Heisenberg star of four spins with a mode that reaches one spin

With Pauli matrices X, Y, Z, and no cut-off on the quanta, whose energy is the unit,
H = h + a†a + gV(a + a†), g = 0.8,
h = 0.5(X₁ + X₂ + X₃ + X₄) + 0.5(X₁X₂ + Y₁Y₂ + Z₁Z₂ + X₁X₃ + Y₁Y₃ + Z₁Z₃ + X₁X₄ + Y₁Y₄ + Z₁Z₄),
V = Z₁.
Enclose the lowest energy E.

Bounds, which may include a small safety margin, are rounded outwards (lower ones down, upper ones up). Gaps come from the printed numbers.

h has the lowest level −3.500. With |A|² = A†A, dropping |a + gV|² leaves h − 0.64V² ≥ −4.140, where
V² = 1.
The bound ignores the commutators
C = [h, V] = −iY₁ + i(X₁Y₂ − Y₁X₂ + X₁Y₃ − Y₁X₃ + X₁Y₄ − Y₁X₄),
D = [V, C] = −2X₁ − 2(X₁X₂ + Y₁Y₂ + X₁X₃ + Y₁Y₃ + X₁X₄ + Y₁Y₄),
C†C = 7 + 2(X₂ + X₃ + X₄) − 2(Z₁Z₂ + Z₁Z₃ + Z₁Z₄ − X₂X₃ − Y₂Y₃ − X₂X₄ − Y₂Y₄ − X₃X₄ − Y₃Y₄).

Eigenstates have ⟨[H, Va]⟩ = ⟨(C − V)a − gV²⟩ = 0. Adding cg times this and its adjoint turns the square into |a + g(1 − c)V − gcC|², and leaves h − g²[(1 + c²)V² − c(1 − c)D + c²C†C]. Its lowest level, a lower bound on E for any c, is at least −3.977 at c = 0.05, −3.868 at 0.1, −3.815 at 0.15, −3.817 at 0.2 and −3.874 at 0.25 (near the best of eleven values tried, 10 ms in all). For c = 0.15 the operator is
h − 0.6544V² + 0.0816D − 0.0144C†C = −0.7552 + 0.3368X₁ + 0.4712(X₂ + X₃ + X₄) + 0.3368(X₁X₂ + Y₁Y₂ + X₁X₃ + Y₁Y₃ + X₁X₄ + Y₁Y₄) + 0.5288(Z₁Z₂ + Z₁Z₃ + Z₁Z₄) − 0.0288(X₂X₃ + Y₂Y₃ + X₂X₄ + Y₂Y₄ + X₃X₄ + Y₃Y₄).

The adiabatic bound works with the coordinate q = (a + a†)/2 instead. The zero-point energy of an oscillator of frequency κ gives a†a ≥ (1 − κ²)q² − (1 − κ)/2, and what is left can be minimized at each q. The lowest level of h + 1.6qV is concave in q, so it lies above its chords, and its slope is at most 1.6 in size. At q = 0, ±0.2, …, ±1 it is at least −3.501, −3.541, −3.654, −3.823, −4.032, −4.268. With κ = 0.5 the worst piece is −3.196 − 1.045q + 0.75q² − 0.25, at q ≈ 0.697, so E ≥ −3.811. A finer and wider grid gives −3.806 at κ = 0.5, and a coherent state at q = 0.15 gives E ≤ −3.500.

Ritz gives −3.665 with 1 quantum, −3.6947 with 2 and −3.70155 with 4. From below, E ≥ x if every 16×16 pivot Fₙ = h + n − x − (n + 1)g²VFₙ₊₁⁻¹V is positive, where a completed square shows Fₙ ≥ n/2 for large n. With that and Ritz at 16 quanta, E is in [−3.7016753, −3.7016752] (40 ms). Relative to the shift from h's level (≈ 0.202) the gaps are 217% (square), 56% (commutator) and 52% (adiabatic).

uncertified means | h | D | C†C
lowest level at c = 0 | −3.50 | 6.00 | 10.00
at c = 0.15 | −3.49 | 5.82 | 9.93
Ritz state, with ⟨a†a⟩ ≈ 0.12 | −3.35 | 5.29 | 9.99

As g varies, with the lower bounds on the left:
g | square | commutator (c) | adiabatic (κ) | E | coherent state
0.2 | −3.540 | −3.520 (0.2) | −3.519 (0.97) | [−3.511, −3.510] | −3.499
0.4 | −3.660 | −3.578 (0.2) | −3.570 (0.88) | [−3.545, −3.544] | −3.499
0.6 | −3.860 | −3.676 (0.2) | −3.659 (0.7) | [−3.606, −3.605] | −3.499
0.8 | −4.140 | −3.815 (0.15) | −3.806 (0.5) | [−3.702, −3.701] | −3.500
1.2 | −4.940 | −4.241 (0.15) | −4.379 (0.2) | [−4.082, −4.081] | −3.931
1.6 | −6.060 | −5.053 (0.1) | −5.376 (0.1) | [−4.937, −4.936] | −4.901